Proving the ground-state spin of a seven-site cluster with 12 bonds as the repulsion varies

The seven sites have one orbital each, and the 12 bonds are 1–2–3–4–5–6, 1–4, 1–6, 2–6, 3–5, 3–6, 4–6 and 4–7. The Hamiltonian is H = −t Σ hᵢⱼ + U Σ nᵢ↑nᵢ↓, where hᵢⱼ = Σσ (c†ᵢσ cⱼσ + h.c.) hops along a bond. Here t = 1, so energies are in units of t.

E(S) is the finite model's lowest energy with eight electrons and total spin S. Which spin is lowest at each point of 12 ≤ U ≤ 24?

Lower bounds are rounded down, intervals where the spin is proved are rounded inwards, and those that contain a crossing outwards. Percentages come from the printed intervals.

The one-electron levels are −3.830, −0.850, −0.485, 0.330, 1.200, 1.493 and 2.143, so eight free electrons close a shell below a gap of 0.870. Values on a grid prove nothing in between, but each E is a minimum of functions linear in U, and so is concave. It therefore lies above the chord through any two lower bounds, between their points, and below the straight line ⟨H(U)⟩ of any one trial state, whose slope is that state's number of doubly occupied sites. The lower bounds below come from verified Cholesky factorizations (the numbers of multiplets are 490 for S = 0, 588 for S = 1 and 140 for S = 2; 1.2 s in all), and the lines from the lowest state at each point, rounded upwards.

U | E(0) ≥ | line above E(0) | E(1) ≥ | line above E(1) | E(2) ≥ | line above E(2) | other spins ≥
12 | 7.6675 | −5.2983 + 1.0805U | 7.7457 | −4.9909 + 1.0614U | 7.8831 | −4.5295 + 1.0344U | 8.1695
16 | 11.9101 | −4.8189 + 1.0456U | 11.9245 | −4.5952 + 1.0325U | 11.9777 | −4.2776 + 1.016U | 12.1695
17.5 | 13.4725 | −4.6936 + 1.0381U | 13.4687 | −4.4985 + 1.0268U | 13.4990 | −4.2207 + 1.0126U | 13.6695
20 | 16.0557 | −4.5258 + 1.0291U | 16.0265 | −4.3733 + 1.02U | 16.0253 | −4.152 + 1.0089U | 16.1695
24 | 20.1525 | −4.33 + 1.0202U | 20.0923 | −4.2327 + 1.0136U | 20.0536 | −4.0817 + 1.0057U | 20.1695

The lines above E(2) from U = 20 and 24 meet at U ≈ 21.96875, at a height of 18.0123. The nearest rival chord, under E(1), is at 18.0276 there and clears both ends too, so S = 2 on that whole interval. Between U = 16 and 17.5, the chord under E(1) minus the line −4.8189 + 1.0456U above E(0) goes from 0.0138 to −0.0104, which gives S = 0 from 16 up to 16.855. Between U = 17.5 and 16, the chord under E(0) minus the line −4.4985 + 1.0268U above E(1) goes from 0.0020 to −0.0202, which gives S = 1 from 17.5 down to 17.37. Between U = 24 and 20, the chord under E(1) minus the line −4.0817 + 1.0057U above E(2) goes from 0.0372 to −0.0058, which gives S = 2 from 24 down to 20.540. The points were chosen one at a time, each near the middle of a long stretch that was still open. Using every interval's chords and the lines from its two ends, they decide this much:

point added | proved | share of the range left open
12 and 24 | S = 0 on (12, 13.51); S = 2 on (22.4, 24) | 74%
16 | S = 0 on (12, 16.56); S = 2 on (21.57, 24) | 42%
20 | S = 0 on (12, 16.68); S = 1 on (18.24, 19.82); S = 2 on (19.97, 24) | 14%
17.5 | S = 0 on (12, 16.98); S = 1 on (17.37, 19.85); S = 2 on (19.97, 24) | 4.3%

The singlet and the triplet cross somewhere in 16.98 ≤ U ≤ 17.37. At U = 17.5 their lines' slopes are 1.0381 and 1.0268, so raising U favours the triplet. The triplet and the quintet cross somewhere in 19.85 ≤ U ≤ 19.97. At U = 20 their lines' slopes are 1.02 and 1.0089, so raising U favours the quintet.